9 + 5 + 3 unequal charges on the sphere S³ with the logarithmic repulsion −ln r

17 classical particles lie on the unit sphere in ℝ⁴: 9 of kind A with charge q = 1, 5 of kind B with charge q = 3 and 3 of kind C with charge q = 4. A pair at chord distance r has the energy qq′ times −ln r. Enclose the lowest total energy E₀.

Bounds are rounded outwards (lower ones down, upper ones up). Unless stated otherwise, gaps come from the printed bounds, and shares of the gap are rounded so that they add up.

With t = x·y = 1 − r²/2, two unit charges have f(t) = −½ ln(2 − 2t). The zonal polynomials of S³ are P₁ = t, P₂ = (4t² − 1)/3, P₃ = 2t³ − t, P₄ = (16t⁴ − 12t² + 1)/5, … By the addition theorem, Σ_ij z_i z_j P_k(t_ij) ≥ 0 for any weights z.

First take z = q. Then any h = Σ c_k P_k ≤ f with c₁, c₂, … ≥ 0 gives E₀ ≥ [1296c₀ − 102h(1)]/2, as Σq = 36 and Σq² = 102. That is the Delsarte–Yudin problem for M = 216/17 ≈ 12.706 equal particles. If their low multipoles vanished, a particle's partners would have Σ t^j = M⟨t^j⟩ − 1, with the uniform average ⟨t^j⟩, that is −1, 2.1765, −1, 0.5882, … The best h of degree m touches f at the nodes t of their Gauss or Radau rule, with weights w, and proves 51 Σ w f. The table uses the unrounded t and w.
m | t (w) | f(t) | lower bound
1 | −0.085 (11.71) | −0.3876 | −231.4
2 | −1 (2.06), 0.110 (9.65) | −0.6931, −0.2884 | −214.69
3 | −0.631 (4.39), 0.242 (7.32) | −0.5912, −0.2081 | −210.00

A single h touches f at the same t for all pairs, whatever their charges. Instead give pairs of the kinds a and b their own h_ab = c_ab + Σ G_k[a, b] P_k ≤ f. If the matrices G_k are positive semidefinite, each multipole term T_k = ½ Σ_ij q_i q_j G_k[a_i, a_j] P_k(t_ij) is nonnegative, and E is a constant plus Σ_pairs qq′(f − h_ab) + Σ T_k. A certificate of degree 3, checked in interval arithmetic, is
h_AA = −0.27505 + 0.614 P₁ + 0.2619 P₂ + 0.1304 P₃
h_AB = −0.27674 + 0.5859 P₁ + 0.2255 P₂ + 0.0804 P₃
h_AC = −0.27977 + 0.572 P₁ + 0.207 P₂ + 0.0651 P₃
h_BB = −0.2833 + 0.5593 P₁ + 0.1944 P₂ + 0.0497 P₃
h_BC = −0.28747 + 0.546 P₁ + 0.1784 P₂ + 0.0402 P₃
h_CC = −0.29198 + 0.5331 P₁ + 0.1638 P₂ + 0.0326 P₃
The G_k pass an exact positivity test, with determinants 1.0×10⁻⁸, 4.6×10⁻⁹, 1.2×10⁻⁹. The constant is qq′c_ab for each pair, less ½q² Σ_k G_k[a, a] for each particle:
E₀ ≥ 36 × (−0.27505) + 135 × (−0.27674) + 108 × (−0.27977) + 90 × (−0.2833) + 180 × (−0.28747) + 48 × (−0.29198) − 4.5 × 1.0063 − 22.5 × 0.8034 − 24 × 0.7295 = −208.84635.

Semidefinite programs give the best certificates. The middle columns are the dual optimum's nearest shell with at least 0.05 partners, as t (partners), and are uncertified.
degree | A around A | A around B | A around C | B around B | B around C | C around C | lower bound | seconds
1 | 0.025 (8) | −0.034 (9) | −0.066 (9) | −0.096 (4) | −0.131 (5) | −0.166 (2) | −231.1 | 0.09
2 | 0.287 (7.13) | 0.192 (7.46) | 0.139 (6.48) | 0.088 (3.26) | 0.03 (4.22) | −0.031 (2) | −214.11 | 0.1
3 | 0.542 (5.48) | 0.371 (3.55) | 0.267 (6.21) | 0.201 (3.81) | 0.102 (2.92) | 0.007 (1.96) | −208.830 | 0.2
4 | 0.61 (3.47) | 0.378 (5.1) | 0.297 (4.93) | 0.18 (2.83) | 0.1 (3.41) | 0.012 (1.95) | −208.491 | 0.3
5 | 0.608 (3.77) | 0.392 (4.71) | 0.321 (4.12) | 0.173 (2.89) | 0.101 (3.56) | 0.026 (2) | −208.372 | 0.3
9 | 0.599 (4.36) | 0.405 (4.51) | 0.324 (3.07) | 0.187 (1.99) | 0.109 (4.61) | 0.036 (1.43) | −208.301 | 0.6
16 | 0.599 (4.36) | 0.405 (4.51) | 0.324 (3.07) | 0.187 (1.99) | 0.109 (4.61) | 0.036 (1.43) | −208.301 | 1.0

The best of 800 numerical descents has its nearest pairs in these ranges (up to four in a row).
pairs | t (partners) | energy of all such pairs
A around A | 0.74 to 0.55 (2.67), 0.28 (0.44), 0.22 (0.22), 0.15 to 0.07 (0.67) | −8.4784
A around B | 0.46 to 0.34 (4.6), 0.2 to 0.16 (0.6), −0.04 (0.4), −0.22 to −0.25 (0.6) | −37.9635
A around C | 0.38 to 0.23 (4.33), −0.31 (0.67), −0.4 (0.33), −0.55 to −0.61 (1.67) | −41.2552
B around B | 0.24 to 0.18 (2.4), −0.58 to −0.6 (1.6) | −33.1221
B around C | 0.14 to 0.08 (3.33), −0.71 to −0.76 (1.67) | −71.5565
C around C | 0.06 to 0.02 (2) | −15.7634
So −208.301 ≤ E₀ ≤ −208.139. Relative to the correlation energy (the 58.89 saved over random positions), the gap is 3.2% with a single h of degree 3, and with matrices 39% at degree 1, 10% at 2, 1.2% at 3, 0.60% at 4, 0.40% at 5, 0.28% at 9 and 0.28% at 16.

From unrounded values, the last gap comes from f − h on AB pairs (19%), T₆ (18%), f − h on AA pairs (14%), T₃ (11%) and other terms, each no larger (38% in all). In the degree-16 certificate, the top eigenvectors of G₁, G₂, …, times the charges, weight a C 3.66, 2.89, 1.7, 0.29, −0.91 times as much as an A, against the charge ratio 4.